Charge transfer with three strictly correlated electrons on 5 sites of a honeycomb lattice

A finite lattice model has three electrons, at most two per site. Along two unit vectors at 60°, the sites are A (3,0), B (3,1), C (1,2), D (2,2), E (0,3):

     A
      B
   C D
  E

The softened Coulomb pair energy 120/√(r² + 1) is rounded to w = 85, 60, 54, 42, 38 at squared distances r² = 1, 3, 4, 7, 9. A pair on one site has w = 120. For 0 ≤ x ≤ 0.95 the mean occupations are ρ = A 1.05 − x, B 0.7, C 0.95 − x, D x, E 0.3 + x. A plan is a mixture of configurations (lists of occupied sites) with these means, and V(x) is the least mean repulsion of any plan.

The pair energies are
    A   B   C   D   E
A 120  85  54  60  38
B     120  60  85  42
C         120  85  85
D             120  60
E                 120

Lower bounds. For a potential u on the sites, let c be the least of repulsion minus summed u over the 30 configurations. Averaging over a plan gives V(x) ≥ c + Σ u_i ρ_i(x), a line of slope u_D + u_E − u_A − u_C. Each u below is optimal at the stated x, and a configuration that attains c is in brackets.
1. At x = 0, u = (51, 22, 34, 15, 0) has c = 228 − 136 = 92 (AAC) and Σuρ = 101.25 − 70x, so V ≥ 193.25 − 70x.
2. At x = 0.95, u = (0, 29, 65, 65, 82) has c = 158 − 147 = 11 (ADE) and Σuρ = 106.65 + 82x, so V ≥ 117.65 + 82x.
3. Lines 1 and 2 cross at x ≈ 0.50, where u = (12, 41, 34, 34, 0) has c = 199 − 87 = 112 (ABC) and Σuρ = 73.6 − 12x, so V ≥ 185.6 − 12x.
4. Lines 1 and 3 cross at x ≈ 0.13, where u = (12, 22, 34, 15, 0) has c = 199 − 68 = 131 (ABC) and Σuρ = 60.3 − 31x, so V ≥ 191.3 − 31x.
5. Lines 2 and 3 cross at x ≈ 0.72, where u = (0, 29, 22, 22, 39) has c = 165 − 68 = 97 (ABE) and Σuρ = 52.9 + 39x, so V ≥ 149.9 + 39x.

Upper bounds. At both ends, and wherever the highest line changes, a plan attains it:
x = 0: 0.65 ABC + 0.25 ACE + 0.05 AAC + 0.05 ABE costs 0.65·199 + 0.25·177 + 0.05·228 + 0.05·165 = 193.25.
Lines 1 and 4, x = 1.95/39 = 0.05: 0.65 ABC + 0.25 ACE + 0.05 ABE + 0.05 ADE costs 0.65·199 + 0.25·177 + 0.05·165 + 0.05·158 = 189.75.
Lines 4 and 3, x = 5.7/19 = 0.3: 0.4 ABC + 0.3 ADE + 0.25 BCE + 0.05 ABE costs 0.4·199 + 0.3·158 + 0.25·187 + 0.05·165 = 182.
Lines 3 and 5, x = 35.7/51 = 0.7: 0.4 BDE + 0.3 ADE + 0.25 BCE + 0.05 ABE costs 0.4·187 + 0.3·158 + 0.25·187 + 0.05·165 = 177.2.
Lines 5 and 2, x = 32.25/43 = 0.75: 0.45 BDE + 0.3 ADE + 0.2 BCE + 0.05 BEE costs 0.45·187 + 0.3·158 + 0.2·187 + 0.05·204 = 179.15.
x = 0.95: 0.65 BDE + 0.2 DEE + 0.1 ADE + 0.05 BEE costs 0.65·187 + 0.2·240 + 0.1·158 + 0.05·204 = 195.55.
Mixing neighbouring plans attains it in between, so V is exact throughout. Its greatest sag below its end-to-end chord is 17.74, and relative to that the largest gap was 119% with 2 lines, 18% with 3 and 6.6% with 4.

At a kink two potentials are optimal, so their difference stops a combination of counts n from fluctuating:
x | slope | in every optimal plan
0.05 | −70 → −31 | n(A) = 1
0.3 | −31 → −12 | n(BD) = 1
0.7 | −12 → 39 | n(E) = 1
0.75 | 39 → 82 | n(AB) = 1
For any bias b between −12 and 39, V(x) − bx is least at x = 0.7.